Weighted Anderson clusters for the spin-(½, 1, ½) Heisenberg twisted AB₂ chain

Each cell n ∈ ℤ has spins aₙ, bₙ and cₙ of lengths ½, 1 and ½ (ħ = 1), and

H = Σₙ [aₙ·bₙ + cₙ·aₙ₊₁ + 0.5 (aₙ·cₙ + bₙ·aₙ₊₁)].

Bound the ground-state energy per cell, e, by sharing each coupling among its copies in a finite cluster, equally and then optimally.

Gaps and percentage ranges come from the printed, rounded bounds, and the ranges are rounded outwards (lower ends down, upper ends up).

If the translates of K add up to H, then e is at least K's lowest level. All bounds are verified and rounded outwards. On the consecutive sites a₁, b₁, c₁, a₂ (written a₁…a₂), equal shares give

K = a₁·b₁ + c₁·a₂ + (1/2) (a₁·c₁ + b₁·a₂).

For total spin ½, with a₁ + b₁ and a₁ + b₁ + c₁ of lengths (½, 0), (½, 1) or (3/2, 1), the matrix is [[−7/8, √3/12, √6/12], [√3/12, −15/8, −√2/4], [√6/12, −√2/4, 1/8]]. The sectors of K begin at −(7 + 2√19)/8 ≈ −1.965 for total spin ½ (3 multiplets), −0.786 for 3/2 (3) and 1.125 for 5/2 (1). So e ≥ −1.965.

On a₁…b₂, equal shares give

K = (1/2) (a₁·b₁ + a₂·b₂ + a₁·c₁ + b₁·a₂) + c₁·a₂.

The sectors of K begin at −1.444 for total spin ½ (6 multiplets), −1.6871 for 3/2 (7), −0.790 for 5/2 (4) and 1.125 for 7/2 (1). So e ≥ −1.688.

The lowest multiplet has ⟨a₁·b₁⟩ = −0.88 and ⟨a₂·b₂⟩ = −0.57. To first order, moving part of a positive coupling to a copy with a higher mean raises the level. Optimizing and rounding gives

K = 0.25 a₁·b₁ + 0.75 a₂·b₂ + c₁·a₂ + 0.5 a₁·c₁ + 0.5 b₁·a₂.

The sectors of K begin at −1.333 for total spin ½, −1.646 for 3/2, −1.039 for 5/2 and 1.125 for 7/2. So e ≥ −1.646.

Matrix-product states of bond dimension χ give e ≤ −1.500 (χ = 2), −1.5256 (χ = 4) and −1.5257 (χ = 8 to 48). For 10 of the 21 clusters tried, picked by their results, the table has the lower bound with equal shares, that level's total spin, and the bound with optimized shares. A gap is the distance to −1.5257 as a fraction of |e| ≈ 1.5257.

cluster | spins | states | equal shares | total spin | gap | optimized | gap | time
a₁…a₂ | 4 | 24 | −1.965 | ½ | 29% | −1.965 | 29% | 0.01 s
b₁…c₂ | 5 | 72 | −1.548 | 5/2 | 1.5% | −1.548 | 1.5% | 0.01 s
a₁…c₂ | 6 | 144 | −1.654 | 2 | 8.4% | −1.546 | 1.3% | 0.05 s
b₁…b₃ | 7 | 432 | −1.558 | 3 | 2.1% | −1.543 | 1.1% | 0.1 s
c₁…a₄ | 8 | 576 | −1.649 | 2 | 8.1% | −1.542 | 1.1% | 0.2 s
a₁…b₃ | 8 | 864 | −1.611 | 5/2 | 5.6% | −1.542 | 1.1% | 0.3 s
b₁…c₃ | 8 | 864 | −1.537 | 7/2 | 0.74% | −1.537 | 0.74% | 0.1 s
a₁…c₃ | 9 | 1728 | −1.601 | 3 | 4.9% | −1.5351 | 0.62% | 0.4 s
b₁…b₄ | 10 | 5184 | −1.544 | 4 | 1.2% | −1.5335 | 0.51% | 1 s
b₁…c₄ | 11 | 10368 | −1.5333 | 9/2 | 0.50% | −1.5313 | 0.37% | 6 s

So −1.5313 ≤ e ≤ −1.5257. The lower bound comes from the row b₁…c₄, by a separate certificate that is not printed. The cluster c₁…a₄, which cuts a₁·c₁, b₁·a₂ on the left and a₄·b₄, a₄·c₄ on the right, leaves an optimized gap of 0.0163, which is 1.4 times the 0.0113 of b₁…c₃, which cuts a₁·b₁, a₁·c₁ on the left and c₃·a₄, b₃·a₄ on the right. On a₁…c₃ optimizing gains 0.0659. With the rest kept equal, reweighting aₙ·bₙ and cₙ·aₙ₊₁ alone recovers 66% of the unrounded gain; aₙ·cₙ and bₙ·aₙ₊₁ alone, 2% (separate gains need not add up).

On b₁…c₄, the rounded shares below, listed from left to right, prove e ≥ −1.5314. This cluster's −1.5313 in the table above uses the shares before rounding. At the optimum, some state of the lowest level gives all copies of a term one mean. The means are uncertified.

term | copies' means at equal shares | new shares | common mean at the optimum | trial state
aₙ·bₙ | −0.76, −0.77, −0.78 | 0.19, 0.56, 0.25 | −0.766 | −0.766
cₙ·aₙ₊₁ | −0.39, −0.38, −0.38 | 0.17, 0.56, 0.27 | −0.384 | −0.383
aₙ·cₙ | −0.25, −0.25, −0.26 | 0.09, 0.29, 0.12 | −0.254 | −0.251
bₙ·aₙ₊₁ | −0.53, −0.50, −0.50 | 0.08, 0.28, 0.14 | −0.508 | −0.502

The classical energy is −1.125, so fluctuations deepen it by 35.6 to 36.2%. Linear spin-wave theory gives −1.5048, above [−1.5313, −1.5257].

With coupling J on aₙ·cₙ and bₙ·aₙ₊₁, the cluster a₁…b₂ has these rounded best shares. The upper bounds use χ ≤ 16.

J | equal-share bound | shares of aₙ·bₙ | e ≥ | e ≤
0.25 | −1.490 | 0.1, 0.9 | −1.417 | −1.360
0.75 | −1.960 | 0.25, 0.75 | −1.937 | −1.732
1 | −2.283 | 0.3, 0.7 | −2.269 | −1.967
1.5 | −3.018 | 0.4, 0.6 | −3.014 | −2.489